Deep tunnelling of CD₃ in 3-fluoro-2-methylfuran

The CD₃ group of 3-fluoro-2-methylfuran (SMILES Cc1occc1F) turns about its C–C bond. In cm⁻¹, on 2π-periodic functions,

H = −2.75 d²/dφ² + V, V = 327(1 − cos 3φ)/2 − 7(1 − cos 6φ)/2.

V was fitted to MP2/def2-TZVP energies along a relaxed scan, and F = 2.75 comes from the reduced moment of inertia; the rounded numbers define H.

The ground state, of energy E₀, has period 2π/3. The lowest level whose state gains a phase exp(2πi/3) over that angle lies higher by δ. Bound δ without subtracting two energies. All claims are about this model, not about experiment.

Bounds on E₀, δ and the integrals M and R are rounded outwards (lower ones down, upper ones up), but the tabulated q± and ψ± to the nearest. Ratios, percentages and bounds on δ come from the printed numbers.

Put θ = 3φ, let ψ be the ground state, and write M = ∫ψ² dθ and R = ∫ψ⁻² dθ over one period. Write the other state as fψ, with f(θ + 2π) = exp(2πi/3)f(θ). Then δ = min 24.75∫ψ²|f′|²/∫ψ²|f|². Over any period f changes by √3|f|, so by Cauchy–Schwarz 3|f|² ≤ R∫ψ²|f′|², and δ ≥ 74.25/(MR). Since 4·7 < 327, V rises all the way from θ = 0 to π, and ψ falls. Now try f = 1 + (exp(2πi/3) − 1)t, with t(θ) = R⁻¹∫₀^θ ψ⁻². It has |f|² = 1 − 3t(1 − t), and ψ²t ≤ θ/R up to π, so ∫ψ²|f|² ≥ M − 3π²/R and δ ≤ 74.25/(MR − 3π²).

A rough E₀ is enough. With c = cos θ, exp(1.6c) has local energy 93.14 − 123.9c + 70.36c² ≥ 38.5, which is Barta's lower bound. The state cos^6(θ/2) has ⟨c⟩ = 6/7 and energy 24.75·6²/44 + 327/14 − 7·13/(7·8) ≈ 20.25 + 23.36 − 1.63. So 38.5 ≤ E₀ ≤ 42.

Start at the barrier top with ψ = 1, ψ′ = 0, and follow ψ″ = qψ, q = (V − E₀)/24.75, into the well. By Sturm's comparison a larger q makes ψ larger. On 8 steps of 22.5°, use q₊ = (max V − 38.5)/24.75 or q₋ = (min V − 42)/24.75, with values of ψ± at each step's end:

θ | V | q₋ | q₊ | ψ₋ | ψ₊
180° to 157.5° | 327.0 to 313.5 | 10.97 | 11.66 | 1.97 | 2.04
157.5° to 135° | 313.5 to 275.6 | 9.439 | 11.11 | 6.38 | 7.18
135° to 112.5° | 275.6 to 220.1 | 7.196 | 9.580 | 19.4 | 25.0
112.5° to 90° | 220.1 to 156.5 | 4.626 | 7.337 | 50.0 | 77.1
90° to 67.5° | 156.5 to 95.0 | 2.140 | 4.768 | 105 | 201
67.5° to 45° | 95.0 to 44.4 | 0.09649 | 2.281 | 175 | 428
45° to 22.5° | 44.4 to 11.4 | −1.236 | 0.2379 | 228 | 726
22.5° to 0° | 11.4 to 0.0 | −1.697 | −1.094 | held | 965

The first entries are cosh(3.312π/8) and cosh(3.414π/8). ψ₋ is held constant from the step on which it would turn down, since the true ψ keeps rising. Integrating exactly, M ≤ 2∫ψ₊² ≤ 941000 and R ≤ 2∫ψ₋⁻² ≤ 0.608, which already proves δ ≥ 0.000129 cm⁻¹. The table refines the steps, and its starred rows use 41.798 ≤ E₀ ≤ 41.8, from 9 plane waves and a Schur complement.

steps | M | R | δ | upper/lower | time
8 | [95200, 941000] | [0.587, 0.608] | [0.000129, 0.00133] | 10 | 2 ms
20 | [191000, 524000] | [0.5882, 0.5969] | [0.000237, 0.000662] | 2.8 | 3 ms
100 | [271000, 378000] | [0.5894, 0.5941] | [0.000330, 0.000465] | 1.41 | 10 ms
500 | [290000, 353000] | [0.5897, 0.5937] | [0.000354, 0.000435] | 1.23 | 50 ms
2500 | [294000, 349000] | [0.5898, 0.5936] | [0.000358, 0.000429] | 1.20 | 200 ms
2500* | [296800, 298900] | [0.593341, 0.593380] | [0.0004186, 0.0004217] | 1.0074 | 200 ms
20000* | [297720, 298010] | [0.5933573, 0.5933640] | [0.00041989, 0.00042039] | 1.0012 | 1.4 s

At 2500 steps the rough E₀ accounts for 96% of ln(upper/lower). In the end E₀ is known to 0.002 cm⁻¹ and δ to 5.0×10⁻⁷, or 0.12% of itself; subtraction would need both levels to 9 digits (uncertified, it gives 0.00042011). Half a tunnelling period of the CD₃ group in 3-fluoro-2-methylfuran is about 4.0×10⁻⁸ s. Mathieu's deep-well formula 148.5·√(2/π)·s^(3/4)·exp(−4√s), with s = 327/24.75 ≈ 13.2121 and the term −7(1 − cos 6φ)/2 ignored, gives 0.000398, or 0.948 times the lower bound.

Gaps and ratios use the printed bounds unless stated. Intermediate decimals and uncertified values are each rounded from full precision. The final bounds are the row with 20000 steps, and the worked staircase is the first row.